Certified correlations of the spin-½ Heisenberg three-leg triangular strip

Each cell n ∈ ℤ has spins aₙ, bₙ and cₙ of length ½ (ħ = 1), and

H = Σₙ [aₙ·aₙ₊₁ + bₙ·bₙ₊₁ + cₙ·cₙ₊₁ + aₙ·bₙ + bₙ·cₙ + bₙ·aₙ₊₁ + cₙ·bₙ₊₁].

Bound the mean of O = cₙ·aₙ₊₁, averaged over n, in every ground state, and then other correlations.

Bounds are rounded outwards (lower ones down, upper ones up). Widths come from the printed bounds.

The spectrum of O runs from −0.75 to 0.25. A matrix-product state of bond dimension χ = 48 has energy at most U = −1.4944 per cell. A ground state of H is a trial state for H + tΣₙO, so if that operator's energy is at least L(t), then t⟨O⟩ ≥ L(t) − U.

For t = 2, that operator is the sum of the translates of

K = a₁·a₂ + b₁·b₂ + c₁·c₂ + a₂·b₂ + b₁·c₁ + b₁·a₂ + c₁·b₂ + 2 c₁·a₂.

The sectors of K begin at −2.75 for total spin 0, −2.368 for 1, −1.331 for 2 and 2.25 for 3. So ⟨O⟩ ≥ (−2.75 + 1.4944)/2 ≥ −0.628.

Averaged over translations, any state's density matrix on the consecutive sites c₁, a₂, b₂, c₂, a₃, b₃, c₃, a₄, b₄, c₄, a₅ (written c₁…a₅) has equal marginals on its first and last eight spins. Minimizing the energy over all such matrices, at round values of t picked with hindsight from the optimization below, gives:

t | L(t) | ⟨O⟩
−5 | −2.706 | ≤ 0.243
−2 | −1.978 | ≤ 0.242
−1 | −1.750 | ≤ 0.256
0.2 | −1.5744 | ≥ −0.400
0.5 | −1.609 | ≥ −0.230
1 | −1.746 | ≥ −0.252

With t optimized for each side, and shown rounded, the interval closes as follows. Each row rests on separate certificates, which are not printed. At infinite t, H drops out, which leaves a bound on O alone, such as an end of its spectrum. Widths are fractions of the operator's spectral range.

best cluster tried of each length, by L(0) | L(0) | best t (lower, upper) | ⟨O⟩ | width | time
a₁…c₂ | −2.25001 | 2.785, −∞ | −0.609 to 0.25 | 86% | 0.08 s
a₁…a₃ | −2.00001 | 1.74, −∞ | −0.510 to 0.25 | 76% | 0.1 s
c₁…a₄ | −1.762 | 1.35, −∞ | −0.493 to 0.25 | 74% | 0.1 s
a₁…c₃ | −1.637 | 0.833, −12 | −0.269 to 0.25 | 52% | 0.3 s
a₁…a₄ | −1.606 | 0.72, −4.0 | −0.242 to 0.245 | 49% | 0.7 s
c₁…a₅ | −1.575 | 0.605, −2.8 | −0.224 to 0.241 | 47% | 3 s

Without any U, c₁…a₅ allows −0.75 to 0.25; with U = −0.87499 (χ = 1), −0.675 to 0.25; with U = −1.166 (χ = 2), −0.532 to 0.25; with U = −1.346 (χ = 4), −0.398 to 0.25; with U = −1.441 (χ = 8), −0.299 to 0.25.

The same method bounds other means. The last two columns, from the density matrix that gives L(0) and from the trial state, are uncertified.

operator | spectral range | proved on c₁…a₅ | width | at L(0) | trial state
aₙ·aₙ₊₁ | 1 | −0.501 to −0.204 | 30% | −0.419 | −0.358
bₙ·bₙ₊₁ | 1 | −0.501 to −0.157 | 34% | −0.392 | −0.296
aₙ·bₙ | 1 | −0.564 to 0.233 | 80% | −0.086 | −0.243
bₙ·aₙ₊₁ | 1 | −0.564 to 0.233 | 80% | −0.086 | 0.002
cₙ·aₙ₊₁ | 1 | −0.224 to 0.241 | 47% | 0.053 | 0.057
aₙ·cₙ | 1 | −0.335 to 0.193 | 53% | −0.038 | 0.009
aₙ·bₙ₊₁ | 1 | −0.257 to 0.249 | 51% | 0.093 | 0.154
cₙ·aₙ₊₂ | 1 | −0.335 to 0.193 | 53% | −0.038 | −0.051
aₙ·cₙ₊₁ | 1 | −0.274 to 0.243 | 52% | 0.015 | −0.054

The signs of ⟨aₙ·bₙ⟩, ⟨bₙ·aₙ₊₁⟩, ⟨cₙ·aₙ₊₁⟩, ⟨aₙ·cₙ⟩, ⟨aₙ·bₙ₊₁⟩, ⟨cₙ·aₙ₊₂⟩ and ⟨aₙ·cₙ₊₁⟩ stay open.